Quantum free energy of a pure quartic well at T = 1/2

With ħ and Boltzmann's constant 1, H = p²/2 + V on the whole line, and V = (1/10)x⁴. Bound F = −T ln Z, where Z = tr e^(−H/T).

Bounds are rounded outwards (lower ones down, upper ones up), and the gaps between them come from the printed numbers, unless stated otherwise.

Take a Gaussian state centred at 0 with variances 3/4 in x and 2/3 in p. By Wick, ⟨x⁴⟩ = 27/16, so ⟨H⟩ = 1/3 + 27/160 = 241/480. The variances' product is (n + ½)² = 1/2, and that Bose occupation n gives the entropy S = (n + 1)ln(n + 1) − n ln n ≈ 0.5533. Any state has ⟨H⟩ − TS ≥ F (Gibbs–Bogoliubov), so F ≤ 0.2255.

Oscillator states |n⟩ of frequency 7/8 have ⟨H⟩ ≈ 0.1959n² + 0.6334n + 0.3167, whose lowest values are 0.317, 1.146, 2.367, 3.980, 5.985. By Peierls's inequality their Boltzmann factors sum to at most Z, so all those with n ≤ 39 together give F ≤ 0.2224.

From below, V = (4/15)x² − 8/45 + P with P = (1/10)(x² − 4/3)² ≥ 0. Dropping P lowers every level, and leaves a harmonic well with floor −8/45 and ω² = 8/15. The floor plus T ln(2 sinh(ω/2T)), about −0.1778 + 0.2331, gives F ≥ 0.0553.

Golden–Thompson, tr e^(A+B) ≤ tr e^A e^B, puts F above its classical value: Z ≤ √(T/2π) ∫e^(−V/T). The first factor is 0.2820948, and interval arithmetic puts the integral at most 2.7108, so F ≥ 0.1341. Keeping ω²x²/2 with the kinetic energy, for ω = 3/4, Mehler's kernel gives Z ≤ √(ω/(2π sinh(ω/T))) ∫exp((κx² − V)/T) with κ = ω²/2 − Tω tanh(ω/2T) ≈ 0.04307. The first factor is 0.23677, and with κ unrounded the integral is at most 2.901, so F ≥ 0.1878.

Jensen's inequality for paths about their centroid (Feynman–Hibbs) smears V with variance 1/(12T) = 1/6 into (1/10)x⁴ + (1/10)x² + 1/120. The same formula then bounds Z from below, with an integral of at least 2.320806, so F ≤ 0.2118. Binding paths to their centroid with frequency ω = 1 (Feynman–Kleinert) cuts the variance to v = (T/ω²)(u coth u − 1) ≈ 0.156518, where u = ω/2T, and adds T ln(sinh u/u) − ω²v/2 ≈ 0.002461. The potential is then about 0.1x⁴ + 0.09391x² + 0.009810. Unrounded, it gives an integral of at least 2.332, so F ≤ 0.2094.

Another split, picked for its gap in a larger basis, is V = x² − 5/2 + P with P = (1/10)(x² − 5)². Now keep P, and let Π project on the harmonic well's lowest states. The levels of ΠHΠ bound F from above. Replacing P by the smaller PΠ(ΠPΠ)⁻¹ΠP (Bazley–Fox) bounds it from below, and changes only finitely many harmonic levels, so the rest sum exactly. Gaps are relative to the estimated mean energy above V's minimum, Δ ≈ 0.483.
states | F ≥ | F ≤ | gap/Δ | time
2 | 0.079 | 0.309 | 48% | <0.01 s
4 | 0.2064 | 0.2116 | 1.1% | <0.01 s
6 | 0.20749 | 0.20805 | 0.12% | <0.01 s
8 | 0.207576 | 0.207627 | 0.011% | <0.01 s
12 | 0.2075818 | 0.2075823 | 0.00010% | <0.01 s
With 8 states the first levels lie in [0.3100, 0.3101], [1.1110, 1.1111], [2.179, 2.182], [3.404, 3.407], [4.74, 4.80]. With the first split, 12 states would leave an unrounded gap of 0.017% of Δ.

These are the bounds on F over a range of temperatures, with each simple method's parameters chosen anew.
T | harmonic: F ≥ | classical: F ≥ | Mehler: F ≥ | 12 states | Gaussian: F ≤ | Peierls: F ≤ | Hibbs: F ≤ | Kleinert: F ≤
2 | −1.993 | −1.543 | −1.517 | [−1.506, −1.504] | −1.415 | −1.453 | −1.504 | −1.505
1 | −0.456 | −0.252 | −0.213 | [−0.199, −0.198] | −0.155 | −0.171 | −0.197 | −0.198
1/2 | 0.055 | 0.134 | 0.187 | [0.207, 0.208] | 0.226 | 0.223 | 0.212 | 0.210
1/4 | 0.195 | 0.197 | 0.274 | [0.299, 0.300] | 0.310 | 0.309 | 0.316 | 0.305
1/8 | 0.217 | 0.163 | 0.279 | [0.309, 0.310] | 0.317 | 0.317 | 0.386 | 0.316